A donor in a parabolic well and a perpendicular magnetic field

The confinement has ω_z = 0.25, and B = 0.5 lies along z. In effective atomic units and without spin, H = ½(p + A)² + 0.03125z² − 1/r, with A = (−0.25y, 0.25x, 0). Enclose E, the lowest level with L_z = m = −2 and odd parity under z → −z, in the 3D continuum.

Bounds, including intermediate ones, are rounded outwards (lower ones down, upper ones up). Gaps and percentages come from the printed numbers.

In this sector H = H₀ − 1/r with H₀ = ½p² + 0.03125ρ² + 0.03125z² − 0.5, where ρ² = x² + y². Its transverse frequency is 0.25. Its spectrum in the sector starts at E₀ = 3·0.25 + 1.5·0.25 − 0.5 = 0.625.

Dropping the harmonic terms leaves the Coulomb level n = 4, so E ≥ −1/32 − 0.5. By the diamagnetic inequality in the half-space z > 0, 0.245(p + A)² − 1/r ≥ −0.125/0.49. The rest of H is at least 0.3953, so E ≥ 0.1401. The tangent 0.03125ρ² ≥ 0.4841 − 1.875/ρ² turns |m| = 2 into 0.5 and n into 2.5, so dropping the well in z, E ≥ −0.0959. Giving 0.11p² to the attraction puts its level n = 4 at −0.03125/0.22. Then H₀ − 0.11p² starts at 1.125·√0.78 − 0.5 ≥ 0.4935. Together, E ≥ 0.3514. From above, the trial function r³ e^(−λr) with nℓ = 4f has ⟨H⟩ = 0.5λ² − 0.25λ − 0.5 + (45/64)/λ², and λ = 1.2 gives E ≤ 0.4083.

To prove E ≥ ε, show that H − ε has no negative eigenvalue. For a share t of the kinetic energy, write H − ε = [t(p² + λ²)/2 − 1/r] + W. The bracket is diagonal in the Sturmians, which are Coulomb functions with the common exponent λ and ⟨1/r⟩ = 1. Its entries are tλn − 1, with n = radial nodes + ℓ + 1, so only the first few are negative. If W ≥ 0, then W ≥ WP(PWP)⁻¹PW for any projector P (Aronszajn), and with P on a few Sturmians that leaves a finite matrix. For one function φ, with w = ⟨s, Wφ⟩ on each Sturmian s, the determinant changes sign, so that one negative eigenvalue is lifted, if ⟨φ, Wφ⟩ + Σw²/(tλn − 1) < 0. Sturmians left out of a table have w = 0.

Take t = 0.1862, λ = 1.3 and ε = 0.3573. Then H₀ − 0.0931p² starts at 1.125·√0.8138 − 0.5 ≥ 0.51487. That is at least ε + tλ²/2 = 0.514639, so W ≥ 0. For the single Sturmian φ with nℓ = 4f,
  Wφ = [4.23176/r − 1.7023 + 0.03125ρ² + 0.03125z²]φ.
The table has each operator's element between s and φ at λ = 1. By scaling, w is their sum with the weights −1.7023/1.3 ≈ −1.30946, 0.03125/1.3³ ≈ 0.0142239 and 0.03125/1.3³ ≈ 0.0142239, plus 4.23176 for s = φ.
s (nℓ) | overlap | ρ² | z² | w | tλn − 1 | w²/(tλn − 1)
4f | 4 | 60 | 30 | 0.27407 | −0.03176 | −2.3651
5f | −√2 | −45√2 | −45√2/2 | 0.49405 | 0.2103 | 1.1607
6f | 0 | 30 | 15 | 0.64008 | 0.45236 | 0.90570
6h | 0 | −12√5 | 12√5 | 0 | 0.45236 | 0
7f | 0 | −√30 | −√30/2 | −0.11686 | 0.69442 | 0.019666
7h | 0 | 2√15 | −2√15 | 0 | 0.69442 | 0
The last column and ⟨φ, Wφ⟩ = 0.27407 add up to −0.0050 < 0. That lifts the bracket's only negative entry, so E ≥ 0.3573.

Now P takes all Sturmians with n ≤ N. The upper bound is Rayleigh–Ritz's in the same shells, with its own λ, and both are checked in interval arithmetic.
N | functions | λ | t | lower | upper | gap/binding | seconds, given λ
4 | 1 | 1.3 | 0.1862 | 0.3573 | 0.409 | 0.19 | 0.01
5 | 2 | 1.6 | 0.1434 | 0.3574 | 0.370 | 0.047 | 0.02
6 | 4 | 1.4 | 0.1702 | 0.35800 | 0.3617 | 0.014 | 0.01
8 | 9 | 1.4 | 0.1701 | 0.358130 | 0.35871 | 0.0022 | 0.02
10 | 16 | 1.4 | 0.1701 | 0.358143 | 0.358188 | 1.7e-4 | 0.02
13 | 30 | 3 | 0.05263 | 0.3581502 | 0.35815476 | 1.7e-5 | 0.03
17 | 56 | 3 | 0.052 | 0.358154580 | 0.358154600 | 7.5e-8 | 0.02
The binding energy obeys 0.266845400 ≤ E₀ − E ≤ 0.266845420, and relative gaps use its lower end. The earlier lower bounds fall short of the best upper one by 333% (free atom), 82% (diamagnetic inequality), 170% (tangent), 2.5% (shared kinetic energy) and 0.32% (one-function projection).

The best Ritz function has ℓ = 3 alone (uncertified). Without the higher angular momenta, N = 13 gives 0.343 ≤ E ≤ 0.3582.

The best Ritz function's moments (uncertified), with the first trial's in brackets, are ⟨1/r⟩ ≈ 0.276 (0.300), ⟨ρ²⟩ ≈ 10.6 (10.4) and ⟨z²⟩ ≈ 5.31 (5.21).

Varying a factor on the confining frequencies:
factor | E₀ | binding at least | at most
0.3 | 0.3625 | 0.21454 | 0.21455
0.7 | 0.5125 | 0.25125 | 0.25126
1 | 0.625 | 0.26684 | 0.26685
1.4 | 0.775 | 0.28086 | 0.28089

The sector's lowest level of H + gρ² is concave in g, and its slope is the mean ⟨ρ²⟩. So the chords between lower bounds at ±g and E ≤ 0.358154600 enclose that mean.
g | lower at g | lower at −g | mean ≥ | ≤
0.009 | 0.448353325 | 0.255343333 | 10.0 | 11.5
0.0009 | 0.367658523 | 0.348527442 | 10.55 | 10.70
0.00009 | 0.359110437 | 0.357197493 | 10.620 | 10.635
The magnetic moment is −dE/dB = 1 − 0.125⟨ρ²⟩, so it lies between −0.3294 and −0.3275.